Stark shift of oxazole-5-carbaldehyde at 1 kV/cm

Treat oxazole-5-carbaldehyde (SMILES O=Cc1cnco1), with the dihedral O–C–C–O near 180°, as a rigid rotor with principal axes a, b and c, ignoring nuclear spin and any torsion or inversion (whose tunnelling can average away a component of a real dipole). Its calculated dipole (B3LYP/def2-SVPD) is 1.94 D along the a axis and 1.95 D along the b axis. With no angular momentum about the field, a state is a function of the field's direction n = (x, y, z) in the frame (a, b, c). In GHz, with its rounded rotational constants, a coupling of 0.5034 per D·kV/cm and L = −i n×∇ on the unit sphere,

H = 8.61 L_x² + 2.05 L_y² + 1.65 L_z² − 0.977x − 0.982y.

Bound its lowest eigenvalue E, and how well 1 kV/cm orients the dipole. All claims are about this model, not about experiment.

Bounds, including derived ones and any figure marked "at least", are rounded outwards (lower ones down, upper ones up), and the field term's minimum is rounded down. Gaps and percentages come from the printed bounds.

The field term alone gives E ≥ −1.38523. To use the kinetic energy, take Barta's bound E ≥ min Hψ/ψ with ψ = exp(k·n). The linear part of this local energy is (3.7k_x − 0.977)x + (10.26k_y − 0.982)y, when k_z = 0, and the rest is −8.61(n×k)_x² − 2.05(n×k)_y² − 1.65(n×k)_z². Cancelling the linear part, with k ≈ (0.264, 0.0957, 0), proves E ≥ −0.222. The better choice k = (0.24, 0.09, 0) has

Hψ/ψ ≈ −0.089x − 0.0586y − 0.01337x² + 0.07128xy − 0.09504y² − 0.18782z².

Add 0.1879(x² + y² + z² − 1), which is zero, and complete the squares:

0.1745(x + 0.2042y − 0.255)² + 0.08558(y − 0.2362)² + 7.9×10⁻⁵ z² − 0.20402.

Done in exact fractions, this gives E ≥ −0.2041.

From above, k = (0.258, 0.095, 0) has |⟨n⟩| = coth 2|k| − 1/(2|k|) = 0.1796984, with |k| = 0.2749345, and energy (0.1796984/0.2749345)(1.85·0.258² + 5.13·0.095² − 0.977·0.258 − 0.982·0.095). Hence E ≤ −0.11497.

For a convergent ladder, keep the spherical harmonics up to J, and within the rest replace the field term by its minimum, about −1.38523. That lowers H and leaves only shell J + 1 coupled; higher shells lie above 1.65(J + 2)(J + 3) − 1.38523. At J = 0 the coupled levels solve E = −0.977²/[3(2.315 − E)] − 0.982²/[3(8.875 − E)], the rest of shell 1 lies at 9.275, and the bound is the least of all these.

J | lower | Ritz (upper) | gap/|E| | time
0 | −0.17 | 0 | 148% | 5 ms
1 | −0.11527 | −0.11439 | 0.76% | 5 ms
2 | −0.11518034 | −0.11517941 | 0.00081% | 5 ms
3 | −0.11518030 | −0.11518029 | 8.7×10⁻⁶% | 6 ms

So the exponentials miss E by 77% from below and 0.18% from above, and the ladder passes them at J = 0 and J = 2. Second-order perturbation theory, −(0.977²/3.7 + 0.982²/10.26)/3 = −0.11732, is too low by at least 0.0021. Harmonic libration about the field, with quanta 2.138 and 3.849, gives half their sum less 1.38523, or 1.6083, too high by at least 1.7. Taken alone, the dipole along a gives [−0.084582, −0.084581] and the dipole along b gives [−0.031269, −0.031268]; their sum is too low by at least 0.00066.

E is concave in the field, and its slope against the relative field is −√(0.977² + 0.982²)⟨cos⟩, for the angle between dipole and field. At 0.99 and 1.01 kV/cm it is at least −0.112929 and −0.117454, against at most −0.11518 midway. So (−0.112929 + 0.11518)/0.01 ≤ √(0.977² + 0.982²)⟨cos⟩ ≤ (−0.11518 + 0.117454)/0.01, and for oxazole-5-carbaldehyde ⟨cos⟩ lies in [0.1625, 0.1642]. The last Ritz state has ⟨n⟩ = (0.169, 0.062, 0), uncertified, for a dipole along (0.705, 0.709, 0). The next eigenvalue of this H, 3.7 above E without a field, lies in [3.734972, 3.734973] by the last row's matrices, which is 3.85015 to 3.85016 above it.

Gaps and ratios use the printed bounds unless stated. Intermediate decimals and uncertified values are each rounded from full precision, but the libration estimate uses the printed ones. The comparisons with E use the table's best bounds, which are tighter than the worked exponentials'.